Pair creation of bosons on a graph of six sites and six bonds

The a are boson annihilation operators. Enclose the lowest eigenvalue E₀ of
  (a) H = 22a₁†a₁ + 11a₂†a₂ + 22a₃†a₃ + 11a₄†a₄ + 11a₅†a₅ + 13a₆†a₆ + (4a₁a₂ + 4a₂a₃ + 4a₂a₄ + 4a₂a₅ + 4a₄a₆ + 4a₅a₆ + h.c.)
  (b) H = 10a₁†a₁ + 10a₂†a₂ + 10a₃†a₃ + 10a₄†a₄ + 10a₅†a₅ + 10a₆†a₆ + (3a₁a₂ + 3a₂a₃ + 3a₂a₄ + 3a₂a₅ + 3a₄a₆ + 3a₅a₆ + h.c.)
  (c) H = 7a₁†a₁ + 7a₂†a₂ + 7a₃†a₃ + 7a₄†a₄ + 7a₅†a₅ + 7a₆†a₆ + (2a₁a₂ + 2a₂a₃ + 2a₂a₄ + 2a₂a₅ + 2a₄a₆ + 2a₅a₆ + h.c.)

Bounds are rounded outwards (lower ones down, upper ones up). Percentages come from the rounded numbers as printed.

(a) Write |A|² for A†A, and share each pair term between the squares of its two sites:
  |8a₁ + a₂†|² = 1 + 64a₁†a₁ + a₂†a₂ + (8a₁a₂ + h.c.)
  |3a₁† + 18a₂ + 3a₃† + 4a₄† + 4a₅†|² = 50 + 9a₁†a₁ + 324a₂†a₂ + 9a₃†a₃ + 16a₄†a₄ + 16a₅†a₅ + (54a₁a₂ + 9a₃†a₁ + 12a₄†a₁ + 12a₅†a₁ + 54a₂a₃ + 72a₂a₄ + 72a₂a₅ + 12a₄†a₃ + 12a₅†a₃ + 16a₅†a₄ + h.c.)
  |a₂† + 8a₃|² = 1 + a₂†a₂ + 64a₃†a₃ + (8a₂a₃ + h.c.)
  |2a₂† + 9a₄ + 2a₆†|² = 8 + 4a₂†a₂ + 81a₄†a₄ + 4a₆†a₆ + (18a₂a₄ + 4a₆†a₂ + 18a₄a₆ + h.c.)
  |2a₂† + 9a₅ + 2a₆†|² = 8 + 4a₂†a₂ + 81a₅†a₅ + 4a₆†a₆ + (18a₂a₅ + 4a₆†a₂ + 18a₅a₆ + h.c.)
  |a₄† + a₅† + 5a₆|² = 2 + a₄†a₄ + a₅†a₅ + 25a₆†a₆ + (a₅†a₄ + 5a₄a₆ + 5a₅a₆ + h.c.)
Subtracting these from H with weights 5/16, 1/36, 5/16, 1/9, 1/9, 2/5 leaves R, where
  360R = −1653 + 630a₁†a₁ + 175a₂†a₂ + 630a₃†a₃ + 416a₄†a₄ + 416a₅†a₅ + 760a₆†a₆ − (90a₃†a₁ + 120a₄†a₁ + 120a₅†a₁ + 320a₆†a₂ + 120a₄†a₃ + 120a₅†a₃ + 304a₅†a₄ + h.c.).
The quadratic part of 360R is (40/19)|−8a₂ + 19a₆|² + (765/19)|a₂|² + (10/7)|21a₁ − 3a₃ − 4a₄ − 4a₅|² + (160/21)|9a₃ − 2a₄ − 2a₅|² + (4/51)|68a₄ − 67a₅|² + (180/17)|a₅|², so E₀ ≥ −551/120 ≥ −4.5917.

For an upper bound, take (12 − a₁†a₂† − a₂†a₃† − 2a₂†a₄† − 2a₂†a₅† − 2a₄†a₆† − 2a₅†a₆†)|0⟩. With amplitudes v₀ and vᵢⱼ, pair couplings g and frequencies ω, the energy is 2v₀Σ gᵢⱼvᵢⱼ + Σ (ωᵢ + ωⱼ)vᵢⱼ² over the squared norm. So ⟨H⟩ = [24·(−40) + 33 + 33 + 22·4 + 22·4 + 24·4 + 24·4]/162 = −263/81 ≤ −3.2469.

Hence −4.5917 ≤ E₀ ≤ −3.2469, a gap of 41% of the trial energy's depth below the vacuum (at 0). Numerically (uncertified) E₀ ≈ −4.4450, so the upper bound has 89% of the slack.

(b) Take
  |16a₁ + 3a₂†|² = 9 + 256a₁†a₁ + 9a₂†a₂ + (48a₁a₂ + h.c.)
  |3a₁† + 16a₂ + 3a₃† + 3a₄† + 3a₅†|² = 36 + 9a₁†a₁ + 256a₂†a₂ + 9a₃†a₃ + 9a₄†a₄ + 9a₅†a₅ + (48a₁a₂ + 9a₃†a₁ + 9a₄†a₁ + 9a₅†a₁ + 48a₂a₃ + 48a₂a₄ + 48a₂a₅ + 9a₄†a₃ + 9a₅†a₃ + 9a₅†a₄ + h.c.)
  |3a₂† + 16a₃|² = 9 + 9a₂†a₂ + 256a₃†a₃ + (48a₂a₃ + h.c.)
  |3a₂† + 16a₄ + 3a₆†|² = 18 + 9a₂†a₂ + 256a₄†a₄ + 9a₆†a₆ + (48a₂a₄ + 9a₆†a₂ + 48a₄a₆ + h.c.)
  |a₂† + 6a₅ + a₆†|² = 2 + a₂†a₂ + 36a₅†a₅ + a₆†a₆ + (6a₂a₅ + a₆†a₂ + 6a₅a₆ + h.c.)
  |a₄† + a₅† + 6a₆|² = 2 + a₄†a₄ + a₅†a₅ + 36a₆†a₆ + (a₅†a₄ + 6a₄a₆ + 6a₅a₆ + h.c.)
Subtracting these from H with weights 1/32, 1/32, 1/32, 1/32, 1/4, 1/4 leaves R, where
  32R = −104 + 55a₁†a₁ + 29a₂†a₂ + 55a₃†a₃ + 47a₄†a₄ + 15a₅†a₅ + 15a₆†a₆ − (9a₃†a₁ + 9a₄†a₁ + 9a₅†a₁ + 17a₆†a₂ + 9a₄†a₃ + 9a₅†a₃ + 17a₅†a₄ + h.c.).
The quadratic part of 32R is (1/15)|−17a₂ + 15a₆|² + (146/15)|a₂|² + (1/15)|−9a₁ − 9a₃ − 17a₄ + 15a₅|² + (32/195)|−9a₁ − 9a₃ + 13a₄|² + (8/767)|59a₁ − 45a₃|² + (896/59)|a₃|², so E₀ ≥ −13/4 = −3.25.

For an upper bound, take (15 − 2a₁†a₂† − 2a₂†a₃† − 2a₂†a₄† − 2a₂†a₅† − 2a₄†a₆† − 2a₅†a₆†)|0⟩. So ⟨H⟩ = [30·(−36) + 20·4 + 20·4 + 20·4 + 20·4 + 20·4 + 20·4]/249 = −200/83 ≤ −2.4096.

Hence −3.25 ≤ E₀ ≤ −2.4096, a gap of 35% of the trial energy's depth below the vacuum (at 0). Numerically E₀ ≈ −3.0783, so the upper bound has 80% of the slack.

(c) Take
  |6a₁ + a₂†|² = 1 + 36a₁†a₁ + a₂†a₂ + (6a₁a₂ + h.c.)
  |a₁† + 6a₂ + a₃† + a₄† + a₅†|² = 4 + a₁†a₁ + 36a₂†a₂ + a₃†a₃ + a₄†a₄ + a₅†a₅ + (6a₁a₂ + a₃†a₁ + a₄†a₁ + a₅†a₁ + 6a₂a₃ + 6a₂a₄ + 6a₂a₅ + a₄†a₃ + a₅†a₃ + a₅†a₄ + h.c.)
  |a₂† + 6a₃|² = 1 + a₂†a₂ + 36a₃†a₃ + (6a₂a₃ + h.c.)
  |a₂† + 6a₄ + a₆†|² = 2 + a₂†a₂ + 36a₄†a₄ + a₆†a₆ + (6a₂a₄ + a₆†a₂ + 6a₄a₆ + h.c.)
  |a₂† + 6a₅ + a₆†|² = 2 + a₂†a₂ + 36a₅†a₅ + a₆†a₆ + (6a₂a₅ + a₆†a₂ + 6a₅a₆ + h.c.)
  |a₄† + a₅† + 6a₆|² = 2 + a₄†a₄ + a₅†a₅ + 36a₆†a₆ + (a₅†a₄ + 6a₄a₆ + 6a₅a₆ + h.c.)
Subtracting these from H with weights 1/6, 1/6, 1/6, 1/6, 1/6, 1/6 leaves R, where
  6R = −12 + 5a₁†a₁ + 2a₂†a₂ + 5a₃†a₃ + 4a₄†a₄ + 4a₅†a₅ + 4a₆†a₆ − (a₃†a₁ + a₄†a₁ + a₅†a₁ + 2a₆†a₂ + a₄†a₃ + a₅†a₃ + 2a₅†a₄ + h.c.).
Its quadratic part is diagonally dominant, hence nonnegative, so E₀ ≥ −2.

For an upper bound, take (8 − a₁†a₂† − a₂†a₃† − a₂†a₄† − a₂†a₅† − a₄†a₆† − a₅†a₆†)|0⟩. So ⟨H⟩ = [16·(−12) + 14 + 14 + 14 + 14 + 14 + 14]/70 = −54/35 ≤ −1.5428.

Hence −2 ≤ E₀ ≤ −1.5428, a gap of 30% of the trial energy's depth below the vacuum (at 0). Numerically E₀ ≈ −1.9250, so the upper bound has 84% of the slack.